Searching for the best lower bound from a fixed number of operators: one C–O π bond of the cation [CH+]=C=O

The cation C₂HO⁺ (SMILES [CH+]=C=O, with its heavy atoms numbered from the left). Bond lengths in Å: C2–O 1.13. We keep 2 electrons in 4 localized RHF/6-31G* orbitals, and freeze the other 18. Filled in the mean field: 1 = π(C2–O). Empty: 2 = π*(C2–O), 3 = outer p(O), 4 = outer δ(C2–O). Outer orbitals lie beyond the valence shells.

Let a_p and b_p remove an up and a down electron from orbital p, and E_pq = a_p†a_q + b_p†b_q. Then H = Σ h_pq E_pq + ½ Σ (pq|rs) (E_pq E_rs − δ_qr E_ps) is defined by these rounded integrals, with h_pq = h_qp and (pq|rs) = (qp|rs) = (rs|pq). Any others are set to zero. That can drop small repulsion integrals, apart from their mean field, which we add to h. With that and the rounding, this H is only a model of the active space. Energies are in millihartree.
h11 = −1491, h22 = −1038, h33 = 27, h44 = 336, h12 = 71, h13 = 88, h23 = −17
(11|11) = 582, (11|22) = 565, (11|33) = 506, (11|44) = 552, (22|22) = 589, (22|33) = 472, (22|44) = 515, (33|33) = 534, (33|44) = 501, (44|44) = 579
(12|12) = 172, (13|13) = 75, (14|14) = 83, (23|23) = 76, (24|24) = 34, (34|34) = 28
(11|12) = −71, (11|13) = −88, (11|23) = 97, (22|12) = −18, (22|13) = −90, (22|23) = 79, (33|12) = −141, (33|13) = −76, (33|23) = 100, (44|12) = −90, (44|13) = −49, (44|23) = 71
(12|13) = 54, (12|23) = −80, (13|23) = −68, (14|24) = −27, (14|34) = 31, (24|34) = −10

E₀ is the lowest energy of this finite-basis H for 2 electrons with total spin 0. ⟨H⟩ is linear in the moments γ_pq = ⟨E_pq⟩ and Γ(pq|rs) = ⟨E_pq E_rs⟩ − δ_qr γ_ps, the spin-free one- and two-electron reduced density matrices (RDMs). As H is real, we can take the state to be real, with γ_pq = γ_qp and Γ(pq|rs) = Γ(rs|pq) = Γ(qp|sr). Minimizing ⟨H⟩ over all values of the moments that meet a chosen set of necessary conditions is a semidefinite program, and gives a lower bound (the variational 2-RDM method, or bootstrap).

Our operators are the excitations E_pq, the triplet excitations M_pq = √6 b_p†a_q, the singlet pairs S_pq = b_q a_p + b_p a_q, the triplet pairs T_pq = √6 a_q a_p, the hole pairs S† and T†, and c_p = √2 a_p and c†. The square roots only clear fractions. Averaging a state over all directions of its spin leaves γ and Γ unchanged, so we always do so, for trial states too. Then γ and Γ determine the averages of our operators' products. Normal ordering gives
⟨E_pq†E_rs⟩ = δ_pr γ_qs + Γ(qp|rs)
⟨M_pq†M_rs⟩ = 3δ_pr γ_qs − Γ(qp|rs) − 2Γ(qs|rp)
⟨S_pq†S_rs⟩ = Γ(pr|qs) + Γ(ps|qr)

The N-representability conditions that we impose are:
- Sum rules, two for the number of electrons and one for the total spin: R = Σ γ_pp − 2, R_pq = Σ_r Γ(pq|rr) − γ_pq and V_pq = Σ_r Γ(pr|rq) − γ_pq are zero.
- Box bounds: 0 ≤ γ_pp ≤ 2, 0 ≤ Γ(pp|qq) ≤ 4, and any other γ is within ±1 and Γ within ±2.
- ⟨A†A⟩ ≥ 0 for each single operator A above.
- The square O†O has ⟨O†O⟩ ≥ 0 for every real combination O of the operators in a chosen basis, so that their moment matrix ⟨A†B⟩ is positive semidefinite. It has a block for each type of operator, and the constant 1 counts as type E. Complete blocks give the P (S, T), Q (S†, T†) and G (E, M) conditions. With only two electrons, P alone would already be exact.

This H is small enough to diagonalize, so we do that first. To make a trial state, we take the main kets of the exact lowest state, and optimize and round their amplitudes. This trial state, which we don't normalize, gives an upper bound. In its kets, pq creates the singlet pair a_p†b_q† + a_q†b_p†, and pp creates a_p†b_p†.
ψ = 50|11⟩ − 9|22⟩ − |23⟩ − |33⟩ − |44⟩
Its energy is U ≈ −2435.735, and its correlation energy, counted from its first ket, is 36. The orbitals hold 1.93, 0.06, 0.00 and 0.00 electrons, each rounded separately. By the gap we mean U minus the lower bound, and by a gain or loss a rise or fall of the lower bound. We also solve with complete blocks beforehand, and use that bound and E₀ to judge our progress and decide when to stop.

We start with an empty basis. The bound is then −6588.

We may add 15 operators, and want the smallest gap. We first choose them greedily. At each step we look for single operators or small groups that would rule out the current minimizer, and shortlist them, mainly by cheap estimates that use ψ. We try each candidate by solving again, and keep the one that raises the bound most per operator. Those that we show or work through are picked afterwards: the winner, and a sample that favours large gains and violations. Choices are made before rounding, and ties or very near ties are broken arbitrarily. Gains, losses and computed bounds follow from the rounded gaps, so a very small gain or loss shows as zero. Moments, matrix entries, weights and other diagnostics are each rounded from unrounded values, so they can disagree in the last digits, or show as zero when small. Numbers are computed in floating point unless they are called proved. Proved bounds are rounded outwards, and the windows between them come from the printed numbers, as do percentages. By the minimizer we mean the optimal moments, taken near their analytic centre if they aren't unique.

The dual solution is a certificate: it writes ⟨H⟩ as the bound plus nonnegative terms, such as weighted squares. A term's slack is its value in ψ, so the slacks add up to the gap and show where the bound, or ψ, falls short. In a tight certificate, an operator's square can therefore have a large weight only if the operator nearly annihilates ψ. A certificate's split into squares isn't unique, so squares that we quote in different places can come from different splits. In tables, O combines the new operators, and perhaps some already in the basis, so that its square has a negative average at the minimizer.

Step 1. The gap is 4152. We try 22 candidates, and show 9.
The off-diagonal moments that lower the minimizer's energy most, relative to ψ, are Γ(12|33) = 2 (0.00 in ψ; coefficient −282 in ⟨H⟩, counting every term with this moment), Γ(23|33) = −2 (0.00 in ψ; coefficient 200 in ⟨H⟩), Γ(11|23) = −2 (0.00 in ψ; coefficient 194 in ⟨H⟩) and Γ(12|44) = 2 (0.00 in ψ; coefficient −180 in ⟨H⟩).
add | O | ⟨O†O⟩ | in ψ | gain
E12, E13, E23 | E12 + E13 − 0.9 E23 | −13 | 0.1 | 1048
E12, E13, E23, E32 | E12 + E13 − 0.9 E23 − 0.9 E32 | −24 | 0.1 | 1824
M13, M22 | M13 + M22 | −12 | <0.1 | 352
M13, M22, M23 | M13 + M22 + M23 | −36 | <0.1 | 988
M13, M23 | M13 + M23 | −12 | <0.1 | 552
M21, M33 | M33 + 0.6 M21 | −5.0 | 2.1 | 499
M42, M43 | M42 + M43 | −18 | 0.2 | 192
S13, S23 | S13 − S23 | −8.0 | <0.01 | 552
S11†, S22†, S33†, S44† | S11† + 0.8 S22† + 0.8 S33† + 0.8 S44† | −27 | 6.4 | 760
We keep E12, E13, E23 and E32. Since E32 takes an electron from the nearly empty π*(C2–O), it nearly annihilates ψ, and its square averages to only 0.064 there. The new certificate has E32 in the square of E32 − 0.82 E12 − 0.6 E13 + 0.33 E23, with weight 114, and its cross terms with E32 supply all of the coefficient −136 of Γ(13|23) in ⟨H⟩.

Step 2. The gap is 2328. We try 22 candidates, and show 7.
Terms with most slack, taking at most one from each block: 172(2 + Γ(12|12)) has 284; 106(2 + Γ(12|22)) has 212.
Off the diagonal, the energy is lowered most by Γ(12|33) = 2 (0.00 in ψ; coefficient −282 in ⟨H⟩), Γ(23|33) = −2 (0.00 in ψ; coefficient 200 in ⟨H⟩) and Γ(11|23) = −2 (0.00 in ψ; coefficient 194 in ⟨H⟩).
The minimizer has Γ(12|33) = 2 (0.00 in ψ; coefficient −282 in ⟨H⟩), γ22 = 0, γ33 = 0, Γ(12|21) = 0 and Γ(33|33) = 0. For O = E12 − E33,
⟨O†O⟩ = [γ22 + Γ(12|21)] + [γ33 + Γ(33|33)] − 2Γ(12|33) = 0.00 + 0.00 − 4.00 = −4.00, against 0.07 in ψ.
Adding E33 would constrain Γ(12|33) and Γ(23|33), whose box-bound terms have slack 204 + 76 = 280. It gains 312.
Other candidates:
add | O | ⟨O†O⟩ | in ψ | gain
E21 | E12 + 0.6 E21 | −1.7 | 0.34 | 523
E22 | E12 + E22 | −4.0 | 0.19 | 244
E31 | E12 + 0.6 E31 | −1.7 | 0.71 | 331
E44 | E13 + E44 | −4.0 | <0.01 | 256
M13, M44 | M13 − M44 | −12 | <0.1 | 185
S14, S34 | S14 + S34 | −8.0 | 0 | 232
We keep E21, which moves an electron from π(C2–O) to π*(C2–O). To see why E12 and E21 go together, note that E12|22⟩ = E21|11⟩. These kets have amplitudes −9 and 50 in ψ, so they cancel in E12 + 0.18 E21. Its square averages to 0.00077 in ψ, against 0.063 for E12 alone. The new certificate has E21 in the square of E12 + 0.63 E13 − 0.4 E32 + 0.36 E21 + …, with weight 242, and its cross terms with E21 supply all of the coefficient 172 of Γ(12|12) in ⟨H⟩.

Step 3. The gap is 1805. We try 22 candidates, and show 10.
The minimizer has Γ(13|44) = −2 (0.00 in ψ; coefficient −98 in ⟨H⟩), Γ(14|43) = −2 (0.00 in ψ; coefficient 62 in ⟨H⟩), γ44 = 0, Γ(11|44) = 0, Γ(14|41) = 0, Γ(33|44) = 0 and Γ(34|43) = 0. For O = M14 − M34,
⟨O†O⟩ = [3γ44 − 2Γ(11|44) − Γ(14|41)] + [3γ44 − 2Γ(33|44) − Γ(34|43)] + 2[2Γ(13|44) + Γ(14|43)] = 0.00 + 0.00 − 12.00 = −12.00, against less than 0.1 in ψ.
Adding M14 and M34 would constrain Γ(13|44) and Γ(14|43), whose box-bound terms have slack 164 + 68 = 232. They gain 233.
Other candidates:
add | O | ⟨O†O⟩ | in ψ | gain
E11 | E23 + 0.9 E32 + 0.7 E11 | −3.4 | 2.0 | 74
E22 | E22 − E23 | −3.9 | 0.10 | 230
E33 | E23 + E33 | −4.0 | 0.01 | 291
E44 | E23 − E44 | −4.0 | <0.01 | 257
M11, M13 | M11 + M13 | −13 | <0.1 | 51
M13, M44 | M13 − M44 | −12 | <0.1 | 165
S12, S22 | S12 + S22 | −7.8 | 0.13 | 210
S14, S34 | S14 + S34 | −8.0 | 0 | 211
T13, T23 | T13 − T23 | −4.0 | 0 | 203
We keep E33, which counts the electrons in outer p(O). The new certificate has E33 in the square of E33 − 0.68 E12 + 0.21 E23 − 0.18 E21 + …, with weight 112, and its cross terms with E33 supply −194 of the coefficient −282 of Γ(12|33) in ⟨H⟩.

Steps 4 to 9, showing only what we keep:
step | gap | add | O | ⟨O†O⟩ | in ψ | gain
4 | 1514 | E44 | E23 − E44 | −4.0 | <0.01 | 420
5 | 1094 | E22 | E22 + 0.8 E12 + 0.6 E21 | −5.9 | 0.53 | 337
6 | 757 | E31 | E13 + 0.6 E31 | −1.7 | 0.65 | 167
7 | 590 | S11, S12, S22, S44 | S44 − 0.6 S12 + 0.6 S22 + 0.5 S11 | −14 | 0.5 | 360
8 | 230.2 | S13 | S13 + S44 | −8.0 | <0.01 | 125.7
9 | 104.5 | S33 | S33 + S44 | −8.0 | 0.01 | 58.1

With 15 operators added, the bound is −2482.1 and the gap is 46.4.

Later choices can make earlier ones redundant, so we next try swaps. We take out each of the added operators in turn, try up to 20 likely others in its place, and list the best of them. For up to seven rounds we make the best swap, unless it gains very little. After the first round, a table may show only the best swap and a random sample of the others.

Swap 1. The gap is 46.4.
take out | gap without it | put in | gap then
E12 | 165.7 | S23 | 15.88
E13 | 92.4 | S23 | 8.06
E21 | 99.3 | S23 | 7.49
E22 | 49.6 | S23 | 6.44
E23 | 75.1 | S23 | 4.33
E31 | 49.3 | S23 | 4.05
E32 | 106.2 | S23 | 6.25
E33 | 148.2 | S23 | 3.57
E44 | 92.0 | S23 | 42.6
S11 | 229.1 | S23 | 188.0
S12 | 156.8 | S23 | 114.5
S13 | 172.1 | S23 | 128.8
S22 | 134.1 | S23 | 93.1
S33 | 104.5 | S23 | 62.7
S44 | 567 | S23 | 564
Without E33, the minimizer has Γ(24|34) = 2 (0.00 in ψ; coefficient −20 in ⟨H⟩), Γ(22|33) = 0, Γ(23|32) = 0 and Γ(44|44) = 0.00. For O = S23 − S44,
⟨O†O⟩ = [Γ(22|33) + Γ(23|32)] + 2Γ(44|44) − 4Γ(24|34) = 0.00 + 0.00 − 8.00 = −8.00, against 0 in ψ.
We swap E33 for S23.

Swap 2. The gap is 3.57.
Slack in each block or other part of the certificate, leaving out any that rounds to zero: E 3.03, S 0.54.
Terms with most slack: the square of E13 + 0.97 E12 + 0.62 E23 − 0.3 E32 + … with weight 220 has 2.3; the square of S13 − 0.66 S33 + 0.53 S44 + 0.48 S23 + … with weight 118 has 0.5.
take out | gap without it | put in | gap then
E22 | 19.90 | 1 | 5.27
E31 | 4.67 | 1 | 3.45
E32 | 7.11 | 1 | 3.94
S12 | 114.7 | 1 | 112.6
S13 | 273.7 | E33 | 128.8
S22 | 94.7 | 1 | 89.9
Without E31, the minimizer has Γ(12|31) = 0.015 (0.000 in ψ; coefficient 108 in ⟨H⟩) and γ13 = −0.07 (0.00 in ψ; coefficient 176 in ⟨H⟩). For A = E13, B = E12, C = E21 and D = 1,
⟨A†A⟩ = γ33 + Γ(13|31) = 0.0048
⟨A†B⟩ = γ23 + Γ(12|31) = 0.0128, ⟨B†B⟩ = γ22 + Γ(12|21) = 0.078
⟨A†C⟩ = Γ(12|13) = −0.062, ⟨B†C⟩ = Γ(12|12) = −0.371, ⟨C†C⟩ = γ11 + Γ(12|21) = 1.92
⟨A†D⟩ = γ13 = −0.065, ⟨B†D⟩ = γ12 = 0.053, ⟨C†D⟩ = γ12 = 0.05, ⟨D†D⟩ = 1
So O = A − 0.7B − 0.1C + 0.1D has ⟨O†O⟩ = −0.0067, against 0.010 in ψ.
We swap E31 for the constant.

Swap 3. The gap is 3.45.
take out | gap without it | put in | gap then
1 | 4.67 | E11 | 3.45
E44 | 38.0 | E11 | 3.43
S11 | 336 | E31 | 188.2
S13 | 267.3 | E11 | 128.5
S22 | 91.0 | E31 | 89.9
Without E44, the minimizer has Γ(11|12) = −0.34 (0.00 in ψ; coefficient −142 in ⟨H⟩), γ12 = 0.25 (0.00 in ψ; coefficient 142 in ⟨H⟩), γ11 = 1.90, γ22 = 0.08, Γ(11|11) = 1.83 and Γ(12|21) = 0.06. For O = E12 + 0.6 E11 − 1.1,
⟨O†O⟩ = [γ22 + Γ(12|21)] + 0.36[γ11 + Γ(11|11)] + 1.21 + 1.2[γ12 + Γ(11|12)] − 2.2γ12 − 1.32γ11 = 0.14 + 1.34 + 1.21 − 0.11 − 0.55 − 2.51 = −0.48, against 0.11 in ψ.
We swap E44 for E11.

Swap 4. The gap is 3.43.
take out | gap without it | put in | gap then
1 | 78.2 | E44 | 3.45
E11 | 38.0 | E44 | 3.45
E12 | 22.53 | E33 | 14.90
E13 | 53.1 | E33 | 13.21
E21 | 7.73 | E33 | 5.97
E22 | 4.82 | E44 | 3.61
E23 | 43.8 | E33 | 3.76
E32 | 5.46 | E31 | 4.05
S11 | 336 | E31 | 188.0
S12 | 113.7 | E31 | 112.2
S13 | 562 | E33 | 128.5
S22 | 91.3 | E31 | 89.8
S23 | 408 | E33 | 47.9
S33 | 595 | E33 | 208.2
S44 | 564 | E31 | 563
These swaps would gain very little, if anything, so we stop.

A greedy search favours the blocks that it has already opened. So for each block that lacks more than 4 operators at the start, we also try filling it first, and using the others only once it stops gaining. In both stages we undo any last steps that gain little per operator. These are the operators picked, with the gap after each:
Block E first: E12, E13, E23 and E32 → 2328; E21 → 1805; E33 → 1514; E44 → 1094; E22 → 757; E31 → 590; E14, E34, E42 and E43 → 261.7; E41 → 98.2; E24 → 29.68.
Block M first: M13, M22 and M23 → 3164; M12 → 2554; M32 → 1928; M21 → 1391; M44 → 1046; M11 → 715; M31 → 565; M14, M34, M42 and M43 → 236.4; M41 → 72.4; M24 → 2.492.
Block S first: S13 and S23 → 3600; S12 → 3064; S22 → 2492; S33 → 1864; S11 → 1118; S44 → 558; S14 and S24 → 485; S34 → 472; E14, E24 and E34 → 0.692; E41 → 0.584; E42 → 0.535.
Block S† first: S11†, S12† and S22† → 3482; S13† and S23† → 2151; S44† → 1682; S33† → 1172; S14†, S24† and S34† → 975; E12, E13, E32 and E33 → 342; E23 → 183.8.
Block T first: we find no operator or small group in it that is worth adding.
Block T† first: we find no operator or small group in it that is worth adding.
We also try a beam search, with a tighter shortlist. It extends each basis by only its most promising candidates, and keeps the best four such bases of each size, counting those with equal gaps as one. It picks these, with the gap after each: E12, E13 and E32 → 3148; E21 → 2362; E33 → 1916; E44 → 1455; E22 → 1111; S11, S22, S33 and S44 → 515; S12, S13 and S23 → 5.07; the constant → 3.76.

We can also work downwards, by completing blocks and then repeatedly dropping the new operators that the certificate needs least, until few enough are left:
blocks completed | new operators | gap with them all | left after pruning | gap
E | 17 | 24.80 | 1, E11, E12, E13, E14, E21, E23, E24, E31, E32, E33, E34, E41, E42, E43 | 193.2
M | 16 | 2.492 | M11, M12, M13, M14, M21, M22, M23, M24, M31, M32, M33, M34, M41, M42, M43 | 2.492
all | 73 | 0.514 | M12, M13, M21, M23, M31, M32, M33, S11, S12, S13, S14, S22, S23, S34, S44 | 98.6

The best choice that we kept is E14, E24, E34, E41, E42, S11, S12, S13, S14, S22, S23, S24, S33, S34 and S44, with a gap of 0.535 against the greedy 46.4. It has 6 operators in common with the greedy choice.

Completing every block, which gives all of P, Q and G, would leave a gap of 0.514. Adding the T1 and T2 conditions as well, ⟨O†O + OO†⟩ ≥ 0 for every cubic O, would leave 0.514.

For a proof in whole numbers, we take the conditions that we chose, and leave out operators or split blocks wherever that loses little. We then search for whole numbers near their sum-of-squares certificate for 20⟨H⟩, by lattice reduction and simulated annealing. Each Gram matrix Z below is given by its lower triangle. It is positive semidefinite, since in Gaussian elimination every pivot is positive, and so Σ Z_AB ⟨A†B⟩ ≥ 0.

E14: 5257
E24: −200 4161
E34: 1400 −760 721
E42: 42 −570 104 80
E41: 92 0 32 0 2
Pivots: 5257, 4153, 228, 1.8, 0.09

S23: 19563
S13: −1380 15159
S33: 830 120 14978
S44: −152 294 140 13220
S12: −820 1340 −680 −291 6104
S22: 620 −800 380 455 530 4707
S11: 540 0 375 369 0 860 181
Pivots: 19563, 15062, 14941, 13212, 5924, 4553, 0.004

S34: 22446
S24: 820 8051
S14: 0 −360 3629
Pivots: 22446, 8021, 3613

Sum rules: −24364 R + 4598 R11 − 2880 R12 − 1960 R13 + 1200 R23 − 10258 R33 − 12717 R44 + 860 V11 + 40 V12 − 1560 V13 − 3524 V22 − 520 V23 − 14519 V33 − 8088 V44
Subtract the averages of all these from 20⟨H⟩. For example, these coefficients of 20⟨H⟩ split as follows:
γ23: −680 = −680 (sum rules)
Γ(12|12): 3440 = 3440 (S)
Γ(12|13): 2160 = 2160 (S)
Γ(13|13): 1500 = 1500 (S)
Γ(14|14): 1660 = 184 (E) + 1476 (S)
Γ(22|23): 3160 = 2480 (S) + 680 (sum rules)
Γ(23|23): 1520 = 1520 (S)
Γ(23|32): 1520 = 19563 (S) − 18043 (sum rules)
Γ(23|33): 4000 = 3320 (S) + 680 (sum rules)
Γ(24|24): 680 = −1140 (E) + 1820 (S)
The remainder is −48728 + 127γ33 + 140γ44 + 598Γ(11|22) + 621Γ(11|33) + 15530Γ(11|44) + 135Γ(22|33) + 14966Γ(22|44) + 161Γ(33|33) + 10549Γ(33|44) + 155Γ(44|44), which by the box bounds is at least −48728.
So E₀ ≥ −48728/20. The computed bound was −2436.270, so this shorter proof gives up 0.130.

With the trial state, we have proved −2436.400 ≤ E₀ ≤ −2435.734, a window of 0.666, or 1.9% of ψ's correlation energy. Our earlier diagonalization gave E₀ ≈ −2436.249, so the lower bound is off by 0.151 and the upper by 0.515.